A donor at the centre of a square quantum well in a magnetic field

An electron between hard walls at z = 0 and 2.5 has H = ½(p + A)² − 1/r, with r measured from z = 1.25 on the axis, and A = (−y, x), in effective atomic units. In the continuum, enclose E, the lowest level with L_z = −1 that is even about the midplane, measured from (2/25)π² + 1.

Bounds are rounded outwards (lower ones down, upper ones up), with the costs Δ rounded down, and θ and the lowest K up. Percentages come from the printed bounds, and the one after “at most” is rounded up.

With ρ the distance in the plane, 1/r ≤ 1/ρ, and dropping the diamagnetic term gives the two-dimensional level n = 3/2, E ≥ −2/9 − 2, the last term being B(L_z − 1)/2.

Subband n is sin(nπz/2.5). The next six subbands of even parity, 3, 5, 7, 9, 11 and 13, cost 8, 24, 48, 80, 120 and 168 times (2/25)π² more than the lowest, or at least Δ = 6.31, 18.9, 37.8, 63.1, 94.7 and 132. Hydrogen's ground state and the diamagnetic inequality give ⟨1/r⟩ ≤ √(2⟨K⟩) for the whole kinetic energy K. The ratio of that bound to K's excess over the threshold falls as K grows. So in the higher subbands it is greatest at their lowest K, about 8.11, where it's √16.22/6.31 ≤ θ = 0.64. So 0.36Δ is left after the attraction. Let V(ρ) be the elements of 1/r from the lowest subband, with V₁ the diagonal one. Keeping that subband alone, the planar well of depth V₁ bounds E from above. Completing a square with each higher subband's remaining cost gives the deeper well W = V₁ + ΣV²/(0.36Δ), which bounds it from below. The table shows three of the V. Its W sums five, unrounded, and charges the rest of the variance to the sixth Δ.
ρ | 1/ρ | V₁ | V to 3 | V to 5 | V to 7 | variance of 1/r | W | 2.09/ρ − 1.653 + 0.5ρ²
0.1 | 10.0 | 3.86 | −2.0 | 1.2 | −0.82 | 6.8 | 5.92 | 19.3
0.2 | 5.00 | 2.82 | −1.1 | 0.49 | −0.26 | 1.6 | 3.40 | 8.82
0.3 | 3.33 | 2.25 | −0.69 | 0.23 | −0.097 | 0.54 | 2.47 | 5.36
0.5 | 2.00 | 1.60 | −0.32 | 0.053 | −0.017 | 0.11 | 1.65 | 2.65
0.7 | 1.43 | 1.24 | −0.17 | 0.011 | −0.0050 | 0.029 | 1.26 | 1.58
1 | 1.00 | 0.923 | −0.078 | −0.0022 | −0.0021 | 0.0061 | 0.925 | 0.937
2 | 0.500 | 0.488 | −0.013 | −0.0017 | −6.0e-4 | 1.7e-4 | 0.488 | 1.39
3 | 0.333 | 0.330 | −0.0041 | −6.7e-4 | −2.3e-4 | 1.8e-5 | 0.330 | 3.54
The last column is proved to exceed W, so E ≥ −2 + 1.653 − 2.09²/(2·1.5²) ≥ −1.318. The mean squared separation along z is 6.25·(1/12 − 0.5/π²) ≈ 0.204, so far out V₁ ≈ 1/ρ − 0.102/ρ³.

Fine staircases put V₁'s level between −0.8452 and −0.8449, so E ≤ −0.8449. All the V² add up to the variance of 1/r in the lowest subband, so W's sum can stop after a few terms, with the remainder charged to the next Δ:
terms | next Δ | lower | gap/binding | seconds
0 | 6.31 | −0.8574 | 1.5% | 0.4
1 | 18.9 | −0.8564 | 1.4% | 0.4
2 | 37.8 | −0.8563 | 1.3% | 0.4
3 | 63.1 | −0.8563 | 1.3% | 0.4
5 | 132 | −0.8563 | 1.3% | 0.4
So one subband misses at most 1.4% of the binding energy, which is taken at the upper bound. The staircases' own error is 2.6% of the last gap.

The one-subband state has ⟨ρ⟩ ≈ 1.21 and ⟨V₁⟩ ≈ 0.886, and ⟨V²⟩/Δ is 0.024/6.31 ≈ 0.0038 for 3, 0.0021/18.9 ≈ 1.1e-4 for 5, 6.0e-4/37.8 ≈ 1.6e-5 for 7, 2.0e-4/63.1 ≈ 3.2e-6 for 9 and 9.4e-5/94.7 ≈ 9.9e-7 for 11 (uncertified).

Scaling the whole geometry, with each E measured from its own subband:
width | θ | lower | upper | gap/binding
0.75 | 0.19 | −0.939731 | −0.939354 | 0.040%
1.5 | 0.37 | −0.90209 | −0.90052 | 0.17%
2 | 0.51 | −0.87695 | −0.87257 | 0.50%
2.5 | 0.64 | −0.8563 | −0.8449 | 1.3%
3 | over 0.75 | not tried | – | –